Closed-walk bounds for the Γ-matrix Kitaev model on a five-coordinated hexagonal net, K = (1, 1, 1)

Spins 3/2, each with five anticommuting Hermitian matrices Γ that square to 1, sit on an infinite five-coordinated hexagonal net. Its 3D cell has six sites (A1 to A6), and A3(−1,0,0) is A3 shifted by (−1,0,0) cells. Each cell's 15 bonds form three symmetry classes:
class 1, K₁ = 1: A1–A2, A1–A3(−1,0,0), A2–A3(−1,0,−1), A4–A5(−1,0,0), A4–A6(0,1,1), A5–A6(1,1,0) (making chains)
class 2, K₂ = 1: A1–A5(0,1,0), A2–A6, A3–A4 (making dimers)
class 3, K₃ = 1: A1–A2(1,1,0), A1–A3, A2–A3(−1,−1,−1), A4–A5, A4–A6(0,0,1), A5–A6 (making chains)
A site uses a different Γ for each of its bonds in H = Σ K ΓᵢΓⱼ. Bound the ground-state energy per site, e, without assuming a flux sector.

Bounds are rounded outwards (lower ones down, upper ones up). Gaps come from the printed bounds.

Kitaev's mapping turns H into free Majorana fermions with conserved bond signs uᵢⱼ = −uⱼᵢ = ±1. For the best signs, e = −⟨|ε|⟩/2, averaged over the eigenvalues ε of Mᵢⱼ = iKuᵢⱼ. Row sums show |ε| ≤ 5. The moments μₙ = ⟨εⁿ⟩ count closed walks, and odd loops cancel against their reverses. Let w₁, w₂, w₃, w₄, w₅, w₆, w₇ be the mean product of iu around these loops, from −1 (π flux) to 1:
w₁: A1–A3–A4–A5(−1,0,0)–A6(0,1,0)–A5(0,1,0), six hexagons a cell
w₂: A1–A2–A6–A4(0,0,−1)–A6(0,1,0)–A5(0,1,0), six hexagons a cell
w₃: A1–A2–A6–A4(0,0,−1)–A3(0,0,−1)–A2(1,1,0), six hexagons a cell
w₄: A1–A2–A6–A5–A4–A3, six hexagons a cell
w₅: A1–A3–A1(1,0,0)–A2(1,0,0)–A3(0,0,−1)–A2(1,1,0), six hexagons a cell
w₆: A1–A2–A6–A5–A6(1,1,0)–A2(1,1,0), three hexagons a cell
w₇: A1–A3–A4–A5(−1,0,0)–A4(−1,0,0)–A3(−1,0,0), three hexagons a cell
With ΣK² = 5 at A1,
  μ₂ = 5
  μ₄ = 45
  μ₆ = 485 + 12w₁ + 12w₂ + 12w₃ + 12w₄ + 12w₅ + 6w₆ + 6w₇
  μ₈ = 5725 + 384w₁ + 384w₂ + 384w₃ + 384w₄ + 384w₅ + 192w₆ + 192w₇ + 512v
where −1 ≤ v ≤ 1 averages the 192 further loops a cell that 8 steps can trace.

Cauchy–Schwarz gives e ≥ −√μ₂/2 ≥ −1.1181. An even polynomial that touches t = |ε| from above at 2 and 4 uses more:
  2816 + 1200t² − 48t⁴ + t⁶ − 3456t = (t − 2)²(t − 4)²(44 + 12t + t²) ≥ 0.
Averaging gives 3456⟨|ε|⟩ ≤ 7141 + 12w₁ + 12w₂ + 12w₃ + 12w₄ + 12w₅ + 6w₆ + 6w₇, which is at most 7213, at w₁ = 1, w₂ = 1, w₃ = 1, w₄ = 1, w₅ = 1, w₆ = 1 and w₇ = 1. So e ≥ −7213/6912 > −1.0436.

For a trial sector, take u = 1 along each bond as listed, but −1 on A1–A3(−1,0,0), A4–A6(0,1,1), A1–A5(0,1,0), A2–A6, A4–A5, A1(0,0,1)–A2(1,1,1), A2(0,0,1)–A3(−1,−1,0) and A5(0,0,1)–A6(0,0,1), repeated by (1,0,0), (0,1,0) and (0,0,2). Then w₁ = 1, w₂ = 1, w₃ = 0, w₄ = 0, w₅ = 0, w₆ = 1 and w₇ = 1, and this sector has μ₄ = 45 and μ₆ = 521. Hölder's inequality gives e ≤ −√(μ₂³/μ₄)/2 ≤ −0.8333, and polynomials under |ε| of degree 8 and 32 give −0.9469 and −0.9991. An uncertified band sum is −1.0019.

Any even polynomial above |ε| on [0, 5] bounds e from below once every loop is given its worst flux. A linear program picks one of each degree, and Sturm's theorem checks it. The last two columns describe the uncertified optimum, and like the gap they use the loop relations.
degree | loop types | e ≥ | with loop relations | relative gap to −0.9991 | touches at t | w₁, w₂, w₃, w₄
2 | 0 | −1.1181 | −1.1181 | 12% | 2.2 | –
4 | 0 | −1.0715 | −1.0715 | 7.2% | 2.0, 5.0 | –
6 | 7 | −1.0379 | −1.0379 | 3.9% | 1.7, 3.7 | 1, 1, 1, 1
8 | 40 | −1.0379 | −1.0252 | 2.6% | 1.4, 3.2, 5.0 | 1, 1, 1, 1
10 | 319 | −1.0379 | −1.0157 | 1.7% | 1.3, 3.0, 4.1 | 0.50, 0.50, 0.50, 0.50
The 7122 loop relations at degree 10 are among the linear inequalities that follow when two loops' signs fix that of a third.

The best lower bound is the table's entry for degree 10 with loop relations, from a separate polynomial that isn't printed. So −1.0157 ≤ e ≤ −0.9991. The 0.0166 between the bounds is too wide for this energy argument to fix the sign of w₁, w₂ or w₃. Only w₁, w₂ and w₃ were tested in this way.